Sums of squares for the gap of the AKLT chain

On an infinite chain with the spin-1 states |+⟩, |0⟩, |−⟩, Ω has amplitudes ⋯A(s₁)A(s₂)⋯, where
A(+) = [[0,2], [0,0]]
A(0) = [[1,0], [0,−1]]
A(−) = [[0,0], [−1,0]]
In H = Σhᵢ, each h projects 2 adjacent sites on the kernel of their density matrix in Ω. Bound the bulk gap Δ.

All bounds are rounded outwards (lower ones down, upper ones up). The percentage width comes from the printed bounds, as does the percentage after “at least”, which is rounded down.

The entries of A(s₁)A(s₂) give the 2-site states that occur in Ω:
(1,1): −2|+−⟩ + |00⟩
(1,2): −2|+0⟩ + 2|0+⟩
(2,1): |0−⟩ − |−0⟩
(2,2): |00⟩ − 2|−+⟩
They span 4 of 9 dimensions. Products of length 2 span all 2×2 matrices and 3 sites have exactly 4 zero-energy states. So on any longer stretch those differ only by their end indices, and Ω is the infinite chain's only one. The range of h, split into the parts P that it does not mix, is the orthogonal complement, spanned by these orthogonal vectors (squared norms in brackets):
P₁: φ₁ = |++⟩ (1)
P₂: φ₂ = |−−⟩ (1)
P₃: φ₃ = |+0⟩ + |0+⟩ (2)
P₄: φ₄ = |+−⟩ + 2|00⟩ + |−+⟩ (6)
P₅: φ₅ = |0−⟩ + |−0⟩ (2)

The transfer map E(X) = ΣA(s)XA(s)ᵀ is [[1,4], [1,1]] on X₁₁,X₂₂ and −1 on X₁₂ (likewise transposed). From (x + 1)³(x − 3) = 0 its top eigenvalue is λ = 3, with left eigenvector L = diag(1, 2) and right R = diag(2, 1). The next in modulus is −1, so the correlation length is 0.910.

Upper bound. Superpose, with phases zˣ = e^(ikx), the states in which site x has B in place of A, where B(+) = 2e₁₂, B(0) = 0, B(−) = e₂₁ in matrix units eᵢⱼ. A term of H feels only the copies with B under it, and each φ with N ≠ 0 contributes:
φ | N = ⟨φ|BA + zAB⟩ | tr(N†LNR)/‖φ‖²
φ₃ | (−2+2z)e₁₂ | 4 − 4 cos k
φ₄ | (−2+2z)e₁₁ + (2−2z)e₂₂ | 16/3 − (16/3) cos k
φ₅ | (1−z)e₂₁ | 4 − 4 cos k
The sum 40/3 − (40/3) cos k, over λ²tr(LR) = 36, is the energy per site: 20/27 at k = π. Copies 0,1,2,3 sites apart overlap by 2/3, −4/9, 4/27, −4/81, and the Fourier sum of all overlaps is the squared norm per site, 2. So Δ ≤ 10/27. The single mode Σₓe^(ikx)(Oₓ − ⟨O⟩)Ω with O = Sᶻ and k = π gives 10/27. Optimizing B on 1, 2, 3, 4, 5 sites (8, 24, 72, 216, 648 parameters, 2 s) gives Δ ≤ 10/27, 0.35064, 0.35017, 0.35013, 0.35013 at k = π.

A short certificate, checked exactly, is M = 0.5{h₁,h₂} + 0.5{h₂,h₃} + {h₁,h₃} + 0.17h₁ + 0.38h₂ + 0.17h₃ ≥ 0, with h² = h. The anticommutators have total weight 1 at each distance up to 2, as in H², and farther terms commute and have products ≥ 0. So the translates of M add up to at most H² − 0.28H, and Δ ≥ 0.28.

Lower bounds. Let εₘ be the least nonzero level of m consecutive terms with open ends. Terms more than 1 apart commute, so their products are ≥ 0, and ‖h‖ ≤ 1. Squaring the block and adding its translates, as Knabe did, then gives Δ ≥ (mεₘ − 1)/(m − 1). Gosset and Mozgunov's weights j(m + 1 − j) on the terms give (28/27)(ε₆ − 3/28) at m = 6. More flexibly, a semidefinite program makes Σᵢⱼhᵢhⱼ/(m − |i − j|) − γΣhᵢ/m + Y⊗1 − 1⊗Y ≥ 0 on the block, where Y acts on the excited states of m − 1 terms, within each class of strings that they connect. Over all translates Y cancels and only distant products are missing, so H² ≥ γH and Δ ≥ γ.
m | largest matrix | εₘ ≥ | Knabe | Gosset–Mozgunov | unknowns in Y | γ | seconds
2 | 7 | 1/2 | none | none | 5 | none | 0.03
3 | 19 | 0.4489 | 0.173 | 0.206 | 59 | 0.293 | 0.08
4 | 51 | 0.4132 | 0.2176 | 0.253 | 525 | 0.3480 | 0.3
5 | 141 | 0.3984 | 0.248 | 0.2795 | 4407 | 0.34976 | 20
6 | 393 | 0.3865 | 0.2638 | 0.289 | – | not run | 0.5

What mattered at m = 4. Each version of that inequality is limited by a worst block state (uncertified), whose products at distance 0, 1, … add up to about the best γ, in units of its energy. With Y = 0 it has 16, 34, 34, 16% of its energy on successive terms (averaged over degenerate states), whereas Y forces equal shares.
version | % of its energy in the leading parts of h | products by distance | γ
Y = 0 | P₁: 20, P₂: 20, P₃: 20, P₄: 20, the rest: 20 | 1.000, −0.814, 0.056, 0.0003 | 0.242
no products beyond distance 1 | P₁: 20, P₂: 20, P₃: 20, P₄: 20, the rest: 20 | 1.000, −0.808 | 0.192
full | P₁: 20, P₂: 20, P₃: 20, P₄: 20, the rest: 20 | 1.000, −0.711, 0.058, 0.001 | 0.3480
The best trial state puts 20, 20, 20, 20, 20% of its energy in P₁, P₂, P₃, P₄, P₅ (averaged over 3 degenerate ones).

So 0.34976 ≤ Δ ≤ 0.35013, a width of 0.11% of the upper bound. The level ε₆ exceeds Δ by at least 10%. A ring of 9 sites has gap 0.381 (uncertified), but these bounds are for the infinite chain.